Can one electron bind four equal nuclei as an irregular cluster? Bounding the critical charge with a few certificates

An electron moves around these fixed nuclei, whose positions in bohr are R times these (x, y, z):
  1: charge 1 at (−0.6, −0.4, −0.2)
  2: charge 1 at (0.2, −0.3, 0.3)
  3: charge 1 at (0.8, 0, −0.2)
  4: charge 1 at (−0.3, 0.6, 0.1)
E(R) is the ground-state energy. In atomic units, without the constant repulsion between the nuclei, H = −∇²/2 + V, where V is the sum over the nuclei of −(charge)/(distance from the nucleus). Write Δ for ∇².

The nuclei repel with an energy C/R, where C, the sum of their inverse distances at R = 1, is just over 5.586. If every nucleus has charge Z ≤ 2 instead, and all distances are divided by Z, the total energy is Z²(E(R) + ZC/R). An atom and bare nuclei far apart have −Z²/2. So the shape is bound only if
  ZC < −R(E(R) + 1/2).
Variational calculations with many Gaussians find the right side largest near R = 2.8, where E ≈ −1.7469 makes it 3.491 (computed). So the condition can be met up to about Z = 0.625. The task is to prove, without a basis set, that the right side is at most K = 3.6 for every R up to 10.

A few values of R are enough. With lengths in units of R, R²H is the kinetic energy plus R times a fixed potential, so R²E(R) is a minimum of linear functions of R. It is therefore concave, and lies above its chords. It is 0 at R = 0. The claim is that it lies above the parabola −R²/2 − KR. If a proved bound E ≥ e puts it above by a margin
  m = R²(1/2 + e) + KR,
call √(2m) that point's radius. The chord between two points R₁ < R₂ stays above the parabola if R₂ − R₁ is at most the sum of their radii, since the tangent from each point touches the parabola one radius away. So it is enough to cover the range from 0 to 10 with intervals of these radii, the last of them centred at 10 or beyond.

The local energy of φ = exp(−S) is
  W = Hφ/φ = V + ΔS/2 − |∇S|²/2.
For any state ψ, integration by parts gives ⟨ψ|H − W|ψ⟩ = ∫|∇ψ − ψ∇φ/φ|²/2 ≥ 0, so E ≥ inf W (Barta's inequality). Here S must be finite inside the region. It may have cusps, but no kink across a surface, which would add a delta function to W. “Proved” means that W ≥ the bound was verified for all configurations by interval arithmetic on boxes, with 1/r as a coordinate far away, and with each pole bounded through its coefficient. Proved bounds on E, and their radii, are rounded down.

Terms that are alike share a coefficient, and are written as sums:
  Σ is over all the nuclei
  Σ_A is over nucleus 1
  Σ_B is over nucleus 2
  Σ_C is over nucleus 3
  Σ_D is over nucleus 4
  Σ_L is over the pair (1, 2), 0.95R apart
  Σ_M is over the pair (2, 4), 1.0R apart
  Σ_N is over the pair (1, 4), 1.1R apart
  Σ_T is over the triple (1, 2, 4)
  Σ_U is over the triple (2, 3, 4)
Inside a sum, a, b and d are the electron's distances from the first, second and third nucleus. So |∇a| = 1 and Δa = 2/a, and c = ∇a·∇b is the cosine of the angle between the directions to the two nuclei. Also r² = x² + y² + z².

Each new term in S comes from a scan of simple ones, with constants sized from the charges and the variational calculation at that R. Every candidate in turn is added, with all the coefficients roughly optimized, and one is picked by how much of the gap to the computed E it closes, with a penalty for its length. The other candidates shown are sampled afterwards, favouring those that gain, but leaving out any that beat it or nearly tie.

Round 1. Try R = 0.8. There E ≈ −3.95 (computed), which would allow a radius of 1.2. With only the terms Σ_A(a), Σ_B(a), Σ_C(a) and Σ_D(a), S loses too much of the margin. Try about 90 candidates for another term, including these:
  term | best bound | radius
  ln(Σ_A(exp(−1.2a)) + Σ_B(exp(−1.2a)) + 1.5 Σ_C(exp(−1.2a)) + Σ_D(exp(−1.2a))) | −4.14 | 1.0
  ln(Σ_A(exp(−a)) + Σ_B(exp(−a)) + 0.7 Σ_C(exp(−a)) + Σ_D(exp(−a))) | −4.14 | 1.0
  ln(Σ_A(exp(−1.2a)) + Σ_B(exp(−1.2a)) + 0.7 Σ_C(exp(−1.2a)) + Σ_D(exp(−1.2a))) | −4.14 | 1.0
  ln(Σ(exp(−1.2a))) | −4.08 | 1.1
Keep ln(Σ(exp(−1.2a))).
With S = 0.1 Σ_A(a) + 0.24 Σ_B(a) + 0.1 Σ_C(a) + 0.13 Σ_D(a) − 1.53 ln(Σ(exp(−1.2a))), E ≥ −4.13 is proved.
So m = 0.8²(1/2 − 4.13) + 3.6×0.8 ≈ 0.557, and the radius is at least 1.05, which reaches from 0 to 1.85. The intervals now reach R = 1.85.

Round 2. Step beyond the intervals by about the last radius, and try R = 2.8. There E ≈ −1.747 (computed), which would allow a radius of 0.78. The terms so far give at best −1.859 (computed), which loses too much of the margin. Try about 330 candidates for another term, including these:
  term | best bound | radius
  ln(Σ_A(exp(−0.8a)) + 2 Σ_B(exp(−0.8a)) + Σ_C(exp(−0.8a)) + Σ_D(exp(−0.8a))) | −1.808 | none
  ln(Σ_A(exp(−a)) + 2 Σ_B(exp(−a)) + Σ_C(exp(−a)) + Σ_D(exp(−a))) | −1.829 | none
  Σ_M(1/(a² + b²)) | −1.859 | none
Keep ln(Σ_A(exp(−0.8a)) + 2 Σ_B(exp(−0.8a)) + Σ_C(exp(−0.8a)) + Σ_D(exp(−0.8a))). That is still too low, so try about 300 candidates for another term, including these:
  term | best bound | radius
  Σ_U(ln(a² + b² + d²)) | −1.807 | none
  Σ_T(abd/(a + b + d)³) | −1.795 | none
  ln(Σ(exp(−2a))) | −1.799 | none
Keep Σ_T(abd/(a + b + d)³). That is still too low, so try about 290 candidates for another term, including these:
  term | best bound | radius
  Σ_T(abd/(a + b + d)²) | −1.794 | none
  ln(Σ(a)) | −1.794 | none
  Σ_B(1/(2 + a²)) | −1.787 | none
Keep Σ_B(1/(2 + a²)). That is still too low, so try about 300 candidates for another term, including these:
  term | best bound | radius
  Σ_N(1/(a + b)) | −1.786 | none
  √(5 + r²) | −1.782 | 0.24
  Σ_C(a²/(1 + a)) | −1.783 | 0.21
Keep √(5 + r²). That is still too low, so try about 300 candidates for another term, including these:
  term | best bound | radius
  Σ_M(b/(0.5 + a)) | −1.781 | 0.27
  ln(1.5 Σ_A(exp(−0.5a)) + Σ_B(exp(−0.5a)) + Σ_C(exp(−0.5a)) + Σ_D(exp(−0.5a))) | −1.775 | 0.41
  Σ_N(1/(a + b)) | −1.782 | 0.24
  Σ_M(ln(a² + b²)) | −1.782 | 0.24
Keep ln(1.5 Σ_A(exp(−0.5a)) + Σ_B(exp(−0.5a)) + Σ_C(exp(−0.5a)) + Σ_D(exp(−0.5a))). That is still too low, so try about 260 candidates for another term, including these:
  term | best bound | radius
  Σ_A(√(5 + a²)) | −1.7742 | 0.42
  Σ_B(a²/(5 + a)) | −1.7707 | 0.49
  Σ_L((a − b)²/(a + b)²) | −1.7745 | 0.42
  Σ_B(√(5 + a²)) | −1.7716 | 0.47
Keep Σ_B(a²/(5 + a)). That still loses over half of the margin, but S has reached its limit of 11 terms.
With S = −0.115 Σ_A(a) − 0.193 Σ_B(a) − 0.068 Σ_C(a) − 0.099 Σ_D(a) + 0.086 ln(Σ(exp(−1.2a))) − 1.6 ln(Σ_A(exp(−0.8a)) + 2 Σ_B(exp(−0.8a)) + Σ_C(exp(−0.8a)) + Σ_D(exp(−0.8a))) − Σ_T(abd/(a + b + d)³) + 0.14 Σ_B(1/(2 + a²)) + 0.35√(5 + r²) − ln(1.5 Σ_A(exp(−0.5a)) + Σ_B(exp(−0.5a)) + Σ_C(exp(−0.5a)) + Σ_D(exp(−0.5a))) + 0.14 Σ_B(a²/(5 + a)), E ≥ −1.773 is proved.
So m = 2.8²(1/2 − 1.773) + 3.6×2.8 ≈ 0.0997, and the radius is at least 0.44, which reaches from 2.36 to 3.24. That leaves a hole between 1.85 and 2.36.

Round 3. Try R = 2.1, inside the hole. There E ≈ −2.143 (computed), which would allow a radius of 0.79.
With S = −0.12 Σ_A(a) − 0.25 Σ_B(a) − 0.044 Σ_C(a) − 0.08 Σ_D(a) − 0.06 ln(Σ(exp(−1.2a))) − 1.7 ln(Σ_A(exp(−0.8a)) + 2 Σ_B(exp(−0.8a)) + Σ_C(exp(−0.8a)) + Σ_D(exp(−0.8a))) − Σ_T(abd/(a + b + d)³) + 0.06 Σ_B(1/(2 + a²)) + 0.4√(5 + r²) − ln(1.5 Σ_A(exp(−0.5a)) + Σ_B(exp(−0.5a)) + Σ_C(exp(−0.5a)) + Σ_D(exp(−0.5a))) + 0.1 Σ_B(a²/(5 + a)), E ≥ −2.18 is proved.
So m = 2.1²(1/2 − 2.18) + 3.6×2.1 ≈ 0.151, and the radius is at least 0.54, which reaches from 1.56 to 2.64. The intervals now reach R = 3.24.

Round 4. Step beyond the intervals by about the last radius, and try R = 3.7. There E ≈ −1.432 (computed), which would allow a radius of 1.1. The terms so far lose over half of the margin, but S has reached its limit of 11 terms.
With S = −0.05 Σ_A(a) − 0.088 Σ_B(a) − 0.01 Σ_C(a) − 0.05 Σ_D(a) + 0.15 ln(Σ(exp(−1.2a))) − 1.4 ln(Σ_A(exp(−0.8a)) + 2 Σ_B(exp(−0.8a)) + Σ_C(exp(−0.8a)) + Σ_D(exp(−0.8a))) − 0.3 Σ_T(abd/(a + b + d)³) − 0.02 Σ_B(1/(2 + a²)) + 0.2√(5 + r²) − 0.8 ln(1.5 Σ_A(exp(−0.5a)) + Σ_B(exp(−0.5a)) + Σ_C(exp(−0.5a)) + Σ_D(exp(−0.5a))) + 0.1 Σ_B(a²/(5 + a)), E ≥ −1.462 is proved.
So m = 3.7²(1/2 − 1.462) + 3.6×3.7 ≈ 0.150, and the radius is at least 0.54, which reaches from 3.16 to 4.24. The intervals now reach R = 4.24.

Round 5. Step beyond the intervals by about the last radius, and try R = 4.7. There E ≈ −1.216 (computed), which would allow a radius of 1.5. The terms so far lose over half of the margin, but S has reached its limit of 11 terms.
With S = −0.04 Σ_A(a) − 0.044 Σ_B(a) − 0.006 Σ_C(a) − 0.04 Σ_D(a) + 0.15 ln(Σ(exp(−1.2a))) − 1.3 ln(Σ_A(exp(−0.8a)) + 2 Σ_B(exp(−0.8a)) + Σ_C(exp(−0.8a)) + Σ_D(exp(−0.8a))) + 0.4 Σ_T(abd/(a + b + d)³) − 0.03 Σ_B(1/(2 + a²)) + 0.16√(5 + r²) − 0.6 ln(1.5 Σ_A(exp(−0.5a)) + Σ_B(exp(−0.5a)) + Σ_C(exp(−0.5a)) + Σ_D(exp(−0.5a))) + 0.08 Σ_B(a²/(5 + a)), E ≥ −1.248 is proved.
So m = 4.7²(1/2 − 1.248) + 3.6×4.7 ≈ 0.397, and the radius is at least 0.89, which reaches from 3.81 to 5.59. The intervals now reach R = 5.59.

Round 6. Step beyond the intervals by about the last radius, and try R = 6.4. There E ≈ −1.010 (computed), which would allow a radius of 2.1.
With S = 0.004 Σ_A(a) + 0.015 Σ_B(a) + 0.02 Σ_C(a) + 0.005 Σ_D(a) + 0.3 ln(Σ(exp(−1.2a))) − 1.4 ln(Σ_A(exp(−0.8a)) + 2 Σ_B(exp(−0.8a)) + Σ_C(exp(−0.8a)) + Σ_D(exp(−0.8a))) − 0.7 Σ_T(abd/(a + b + d)³) + 0.03√(5 + r²) − 0.6 ln(1.5 Σ_A(exp(−0.5a)) + Σ_B(exp(−0.5a)) + Σ_C(exp(−0.5a)) + Σ_D(exp(−0.5a))) + 0.05 Σ_B(a²/(5 + a)), E ≥ −1.036 is proved.
So m = 6.4²(1/2 − 1.036) + 3.6×6.4 ≈ 1.09, and the radius is at least 1.47, which reaches from 4.93 to 7.87. The intervals now reach R = 7.87.

Round 7. Step beyond the intervals by about the last radius, and try R = 9. There E ≈ −0.857 (computed), which would allow a radius of 2.6.
With S = 0.01 Σ_A(a) + 0.03 Σ_B(a) + 0.01 Σ_C(a) + 0.01 Σ_D(a) − 0.125 ln(Σ(exp(−1.2a))) − 0.6 ln(Σ_A(exp(−0.8a)) + 2 Σ_B(exp(−0.8a)) + Σ_C(exp(−0.8a)) + Σ_D(exp(−0.8a))) − 6 Σ_T(abd/(a + b + d)³) − 0.002√(5 + r²) − 0.9 ln(1.5 Σ_A(exp(−0.5a)) + Σ_B(exp(−0.5a)) + Σ_C(exp(−0.5a)) + Σ_D(exp(−0.5a))) − 0.06 Σ_B(a²/(5 + a)), E ≥ −0.872 is proved.
So m = 9²(1/2 − 0.872) + 3.6×9 ≈ 2.268, and the radius is at least 2.12, which reaches from 6.88 to 11.12. The intervals now reach R = 11.12.

Round 8. The end of the range needs a certificate of its own, so try R = 10. There E ≈ −0.821 (computed), which would allow a radius of 2.8.
With S = 0.009 Σ_A(a) + 0.022 Σ_B(a) + 0.01 Σ_C(a) + 0.009 Σ_D(a) − 0.27 ln(Σ(exp(−1.2a))) − 0.3 ln(Σ_A(exp(−0.8a)) + 2 Σ_B(exp(−0.8a)) + Σ_C(exp(−0.8a)) + Σ_D(exp(−0.8a))) − 5 Σ_T(abd/(a + b + d)³) − ln(1.5 Σ_A(exp(−0.5a)) + Σ_B(exp(−0.5a)) + Σ_C(exp(−0.5a)) + Σ_D(exp(−0.5a))) − 0.05 Σ_B(a²/(5 + a)), E ≥ −0.833 is proved.
So m = 10²(1/2 − 0.833) + 3.6×10 ≈ 2.70, and the radius is at least 2.32, which reaches from 7.68 to 12.32. The intervals now reach R = 12.32.

These 8 certificates prove E(R) ≥ −1/2 − 3.6/R for all R ≤ 10. So at none of those sizes can one electron bind this shape if 0.645 ≤ Z ≤ 2, where the lower end is just over K/C. In particular, H₄³⁺ is not bound in this shape at any of these sizes.